Is Seidl's plan optimal for three electrons with a softened Coulomb repulsion?

On a continuous line, the unit cells from x = 0 to 11 have constant densities ρ = A 0.1, B 0.1, C 0.1, D 0.2, E 0.2, F 0.3, G 0.3, H 0.4, J 0.6, K 0.4, L 0.3. Pairs at distance d repel with w = 1/√(d² + 12.25). V is the least mean repulsion of any plan, a joint distribution of the 3 positions with density ρ.

Bounds on V are rounded outwards (lower ones down, upper ones up), and percentages come from the printed numbers. Numbers after “at least” are rounded down, and those after “within” up, as is the constant κ.

With ∫xρ = 20.7 and ∫x²ρ = 164.40, the mean d² of a pair is at most (164.40 − 428.49/3) ≈ 21.6, which would need a fixed centre of mass. As w is falling and convex in d², V ≥ 0.515.

The running totals of ρ are 0.1, 0.2, 0.3, 0.5, 0.7, 1, 1.3, 1.7, 2.3, 2.7, 3. Seidl's plan puts particles where they reach t, t + 1 and t + 2, for t uniform in (0, 1), moving linearly through
t | positions | repulsion, at the unrounded positions
0 | 0, 6, 8.5 | 0.485
0.1 | 1, 6.33, 8.67 | 0.513
0.2 | 2, 6.67, 8.83 | 0.545
0.3 | 3, 7, 9 | 0.580
0.5 | 4, 7.5, 9.5 | 0.603
0.7 | 5, 8, 10 | 0.629
1 | 6, 8.5, 11 | 0.629
Integrating over t gives V ≤ 0.5891377. The plan would be optimal if w were convex in d, but w is concave below d ≈ 2.47. The tangent at d = 4.46 stays under w down to 0, and using it on that stretch makes w convex and gives V ≥ 0.5757740. The two differ because neighbours come within 2.00.

A plan on cell centres becomes a continuous one, with the same distances, when all particles slide together across their cells. This one gives V ≤ 0.5897:
probability | cells | d | repulsion, rounded
0.1 | AGK | 6, 9, 3 | 0.1440 + 0.1036 + 0.2169 = 0.4645
0.1 | BGK | 5, 8, 3 | 0.1638 + 0.1145 + 0.2169 = 0.4952
0.1 | CGK | 4, 7, 3 | 0.1881 + 0.1278 + 0.2169 = 0.5328
0.1 | DHK | 4, 6, 2 | 0.1881 + 0.1440 + 0.2481 = 0.5802
0.1 | DJJ | 5, 5, 0 | 0.1638 + 0.1638 + 0.2857 = 0.6133
0.2 | EJJ | 4, 4, 0 | 0.1881 + 0.1881 + 0.2857 = 0.6619
0.3 | FHL | 2, 5, 3 | 0.2481 + 0.1638 + 0.2169 = 0.6288

For a lower bound, take any plan and round each coordinate up or down at random, independently and without bias, to a mesh of spacing h. That adds a variance of h²/6 on average, so if w″ ≤ κ the repulsion rises by at most κh²/6 for each pair, or κh²/2 in all. Here w″ peaks at d² = 18.375, and κ = 0.00473 suffices. Whatever the plan, each cell's weight goes equally to its ends, giving node occupations m. So for any potential u on the nodes, the rounded plan costs at least the mesh bound, Σmu + min(repulsion − Σu), minimized over all their configurations. For h = 1, with an optimal u rounded:
x = 0, 1, 2, 3, 4, 5, 6, 7, 8, 9, 10, 11: m = 0.05, 0.1, 0.1, 0.15, 0.2, 0.25, 0.3, 0.35, 0.5, 0.5, 0.35, 0.15; u = 0, 0.0272, 0.0603, 0.1008, 0.145, 0.1944, 0.2454, 0.261, 0.2633, 0.2324, 0.1851, 0.1341
Rounded down, Σmu is 0.59919 and the minimum is −0.01406, with particles at 3, 7 and 10.

Finer meshes, with upper bounds from sliding plans across cells of side h (the best of which stands for V in gap/V), give
h | nodes | mesh bound | κh²/2, rounded up | V ≥ | V ≤ | gap/V | time
1 | 12 | 0.5851 | 0.0024 | 0.5827 | 0.5897 | 1.2% | 0.02 s
1/2 | 23 | 0.58675 | 0.00060 | 0.58615 | 0.58839 | 0.38% | 0.02 s
1/4 | 45 | 0.58734 | 0.00015 | 0.58719 | 0.58772 | 0.090% | 0.03 s
1/8 | 89 | 0.587470 | 0.000037 | 0.587433 | 0.587567 | 0.023% | 0.1 s
1/16 | 177 | 0.587503 | 0.000010 | 0.587493 | 0.587525 | 0.0054% | 0.7 s
1/32 | 353 | 0.5875116 | 0.0000024 | 0.5875092 | 0.5875158 | 0.0011% | 4 s

In the finest mesh plan, particles come as close as 0.031, and the centre of mass has variance 0.77, against 1.1 in Seidl's. A particle's mean distance to its nearest neighbour, by its cell, is (uncertified)
cell | A | B | C | D | E | F | G | H | J | K | L
Seidl's plan | 5.67 | 5.00 | 4.33 | 3.75 | 3.25 | 2.75 | 2.25 | 2.00 | 2.25 | 2.00 | 2.25
mesh plan | 5.85 | 5.19 | 4.51 | 4.43 | 3.40 | 2.01 | 2.06 | 2.41 | 0.98 | 2.40 | 2.93

The best of these bounds are 0.5875092 ≤ V ≤ 0.5875158, so Seidl's plan is too high by at least 0.27%. Changing the range in w = 1/√(d² + s), and taking the better of the mesh h = 1/16 and the bounds from Seidl's plan:
s | V ≥ | V ≤ | Seidl's plan | which is
1 | 0.8679 | 0.8680 | 0.8680 | optimal, as the tangent at d = 1.28 leaves w unchanged at all its distances
4 | 0.749334 | 0.749374 | 0.749374 | within 0.0054%, but not proved optimal
30.25 | 0.440587 | 0.440599 | 0.444698 | too high by at least 0.93%
110.25 | 0.26409 | 0.26411 | 0.26590 | too high by at least 0.67%